Casimir inequalities for the spin-(½, 1) Heisenberg ladder with staggered dimerization

Each cell n ∈ ℤ has spins aₙ and bₙ of lengths ½ and 1 (ħ = 1), and

H = Σₙ [4 bₙ·aₙ₊₁ + aₙ·bₙ₊₁ + 2 aₙ·bₙ].

Bound the ground-state energy per cell, e, in exact rationals by adding angular momenta.

Bounds and percentage ranges are rounded outwards (lower ends down, upper ends up), but a fraction's decimal after ≈ is rounded to the nearest. The gap and percentages come from the printed bounds.

Averaged over n, let x = ⟨bₙ·aₙ₊₁⟩, y = ⟨aₙ·bₙ₊₁⟩ and z = ⟨aₙ·bₙ⟩, so that e = 4x + y + 2z. A block here is two groups of spins, with one coupling inside each and one between them. The pairs in a group of total length A add up to [A(A + 1) − Σs(s + 1)]/2, and groups of lengths A ≥ B have a scalar product in [−B(A + 1), AB]. A block's lowest level is a linear inequality on the means, and a linear program combines these.

Single bonds give x ≥ −1, y ≥ −1 and z ≥ −1, so e ≥ −4 − 1 − 2 = −7.

Blocks of three spins:
- a₂·(b₁ + b₃) ≥ −½×(2 + 1), so x + y ≥ −3/2 (the last optimum had −2).
- a₂·(b₁ + b₂) ≥ −½×(2 + 1), so x + z ≥ −3/2 (was −2).
Then e = x + (x + y) + 2(x + z) ≥ −1 − 3/2 − 3 = −11/2 = −5.5. An optimal point is x = −1, y = −1/2, z = −1/2. Such blocks of four, five or six gain nothing in x, y and z alone.

All two-group blocks of up to six among seven consecutive spins (ordered a₁, b₁, a₂, …), with 12 unknowns, stay at −11/2.

From above, take products of blocks in which two groups at full length are coupled to their least total spin. The projection theorem gives the moments, and a bond between blocks has their product. Periods of 1, 2, 3 and 4 cells were searched.
- Single spins, repeated every cell: point a₁ up and b₁ down. Then x = −1/2, y = −1/2 and z = −1/2, so e ≤ −7/2 = −3.5.
- Pairs, repeated every cell: couple b₁ with a₂ to total spin ½, pointing up, so that ⟨b₁·a₂⟩ = −1, ⟨bᶻ₁⟩ = 2/3 and ⟨aᶻ₂⟩ = −1/6. Then x = −1, y = −1/9 and z = −1/9, so e ≤ −13/3 ≈ −4.3333.
- Up to five spins: nothing lower was found.

Numerically, locally translation-invariant density matrices on 9 spins certify e ≥ −4.920 (2 s for the best cluster tried), and a matrix-product state of bond dimension 32 certifies e ≤ −4.907 (0.6 s). The gap between the rational bounds −11/2 and −13/3 is 1.17, about 24% of |e| ≈ 4.907. By the numerical bounds, the rational lower bound's own error is 49 to 51% of that gap.

The matrix-product state has x = −0.8696, y = −0.3894 and z = −0.5198 (uncertified). Its excess over −11/2 is the sum of each inequality's slack times its multiplier:

inequality | slack | multiplier | product
x ≥ −1 | 0.1304 | 1 | 0.1304
x + y ≥ −3/2 | 0.2410 | 1 | 0.2410
x + z ≥ −3/2 | 0.1106 | 2 | 0.2212

These products, from the rounded means, add up to 0.5926.

With coupling J on the z bonds, e = 4x + y + Jz. Other blocks then matter too:
- a₂·(b₁ + b₂ + b₃) ≥ −½×(3 + 1), so x + y + z ≥ −2.

J | optimal x, y, z | e ≥
0 to 4 | −1, −1/2, −1/2 | −9/2 − (1/2)J
4 to 16 | −1/2, −1/2, −1 | −5/2 − J